Replacing the long-range repulsion in a 12-dot piece of the triangular lattice by a short-range lower bound

The dots, with one orbital each, lie on a triangular grid:

 1   2   3   4   5
       6       7   8   9
        10  11      12

The 16 nearest-neighbour bonds are 1–2–3–4–5, 7–8–9, 10–11, 2–6, 3–6, 4–7, 5–7, 5–8, 6–10, 7–11, 8–12 and 9–12. The Hamiltonian is H = −t Σ hᵢⱼ + U Σ nᵢ↑nᵢ↓ + Σ Vᵢⱼnᵢnⱼ, where hᵢⱼ = Σσ (c†ᵢσ cⱼσ + h.c.) hops along a bond. Here t = 1 and U = 20, so energies are in units of t. The last sum has each pair of dots once. At r spacings apart, Vᵢⱼ is 4/r rounded to 0.01.

E₀ is the lowest energy of this finite extended Hubbard model with three electrons. How much of the repulsion can a short-range model keep, while staying below it as an operator?

Bounds are rounded outwards (lower ones down, upper ones up), and the uniform repulsion W is rounded down. Errors come from the printed numbers.

Up to one-body terms the repulsion is ½Σᵢⱼ Vᵢⱼnᵢnⱼ, with Vᵢᵢ = U. Some of its rows are:
dot 1: 20.00, 4.00, 2.00, 1.33, 1.00, 2.31, 1.11, 0.87, 0.72, 1.51, 1.15, 0.76
dot 2: 4.00, 20.00, 4.00, 2.00, 1.33, 4.00, 1.51, 1.11, 0.87, 2.00, 1.51, 0.92
dot 3: 2.00, 4.00, 20.00, 4.00, 2.00, 4.00, 2.31, 1.51, 1.11, 2.31, 2.00, 1.15
dot 4: 1.33, 2.00, 4.00, 20.00, 4.00, 2.31, 4.00, 2.31, 1.51, 2.00, 2.31, 1.51
dot 5: 1.00, 1.33, 2.00, 4.00, 20.00, 1.51, 4.00, 4.00, 2.31, 1.51, 2.00, 2.00
dot 6: 2.31, 4.00, 4.00, 2.31, 1.51, 20.00, 2.00, 1.33, 1.00, 4.00, 2.31, 1.11

Put xᵢ = nᵢ − ρᵢ, with ρ = (0.27, 0.4, 0.16, 0.22, 0.23, 0.21, 0.28, 0.25, 0.39, 0.1, 0.14, 0.35) rounded from the density of H's numerical ground state and adjusted so that Σxᵢ = 0; all eigenvalues below are on such neutral vectors. If V − W is positive semidefinite on them, dropping ½x·(V − W)x can only lower the energy. This is Onsager's argument, and it leaves the repulsion W and a one-body potential. The simpler model's ground state, tried in the full H, also gives an upper bound. A uniform on-site W can be as large as V's least eigenvalue, 14.418, whose charge pattern is (0.04, −0.10, 0.36, −0.47, 0.20, −0.22, 0.47, −0.41, 0.10, 0.22, −0.30, 0.11). With W = 14.41, the dropped term's mean in H's numerical ground state is spread over V's eigenvectors as follows.

eigenvalue v | ⟨x²⟩ along it | ½(v − 14.41)⟨x²⟩
14.418 | 0.2278 | 0.001
14.797 | 0.2363 | 0.046
15.119 | 0.2324 | 0.082
15.307 | 0.2541 | 0.114
15.892 | 0.3458 | 0.256
16.338 | 0.2397 | 0.231
16.830 | 0.1928 | 0.233
18.391 | 0.1857 | 0.370
20.593 | 0.1261 | 0.390
21.513 | 0.0819 | 0.291
26.498 | 0.0361 | 0.218

A small semidefinite program then chooses, for each of three ranges, a W that is positive semidefinite on neutral vectors and makes that mean nearly least, and V − W ⪰ 0 is checked exactly after rounding. The longest-ranged W is not shown. The table has each entry where some W isn't 0.

dot or pair | V | W on-site | W up to one bond
1 | 20.00 | 17.08 | 18.45
2 | 20.00 | 14.07 | 17.21
3 | 20.00 | 14.53 | 16.86
4 | 20.00 | 13.61 | 17.06
5 | 20.00 | 15.61 | 16.87
6 | 20.00 | 15.16 | 16.40
7 | 20.00 | 14.63 | 16.44
8 | 20.00 | 14.07 | 16.80
9 | 20.00 | 15.96 | 17.80
10 | 20.00 | 13.57 | 17.58
11 | 20.00 | 14.75 | 16.87
12 | 20.00 | 15.66 | 17.74
1–2 | 4.00 | 0 | 1.93
2–3 | 4.00 | 0 | 1.30
2–6 | 4.00 | 0 | 1.04
3–4 | 4.00 | 0 | 1.40
3–6 | 4.00 | 0 | 1.02
4–5 | 4.00 | 0 | 1.45
4–7 | 4.00 | 0 | 1.16
5–7 | 4.00 | 0 | 1.23
5–8 | 4.00 | 0 | 1.10
6–10 | 4.00 | 0 | 1.37
7–8 | 4.00 | 0 | 1.15
7–11 | 4.00 | 0 | 0.94
8–9 | 4.00 | 0 | 1.49
8–12 | 4.00 | 0 | 1.54
9–12 | 4.00 | 0 | 2.02
10–11 | 4.00 | 0 | 1.65

Each interacting model's energy is certified by Cholesky factorization in every spin sector, in about 0.04 s. The best determinant found, with Sᶻ = 3/2, gives −1.718, which is 0.236 above the last row's upper bound. Errors are measured from that bound, as shares of this correlation energy.

W | largest eigenvalue of V − W | dropped term's mean in H's state | Σ⟨nᵢ↑nᵢ↓⟩ in the simpler model | E₀ ≥ | E₀ ≤ | lower bound's error
none (Hartree) | 26.50 | 17.786 | 0.56 | −25.293 | 12.776 | 9889%
uniform on-site | 12.09 | 2.232 | 0.01 | −4.716 | −1.140 | 1170%
on-site | 11.52 | 1.610 | 0.01 | −4.236 | −1.033 | 967%
up to one bond | 6.05 | 0.433 | 0.005 | −2.425 | −1.904 | 200%
up to two bonds | 2.65 | 0.197 | 0.004 | −2.161 | −1.943 | 88%
all of V | 0.00 | 0.000 | 0.004 | −1.955 | −1.954 | –

A lower bound loses the dropped mean plus whatever the simpler model gains by relaxing: in the row “on-site”, 1.610 + 0.672 = 2.282. Cutting V off in the fluctuations x, while keeping the one-body potential, isn't safe. Taking U alone or U and the bonds' Vᵢⱼ as W leaves least eigenvalues of −5.58 and −6.11 in V − W, and gives energies of about 1.670 and −1.632, both above E₀.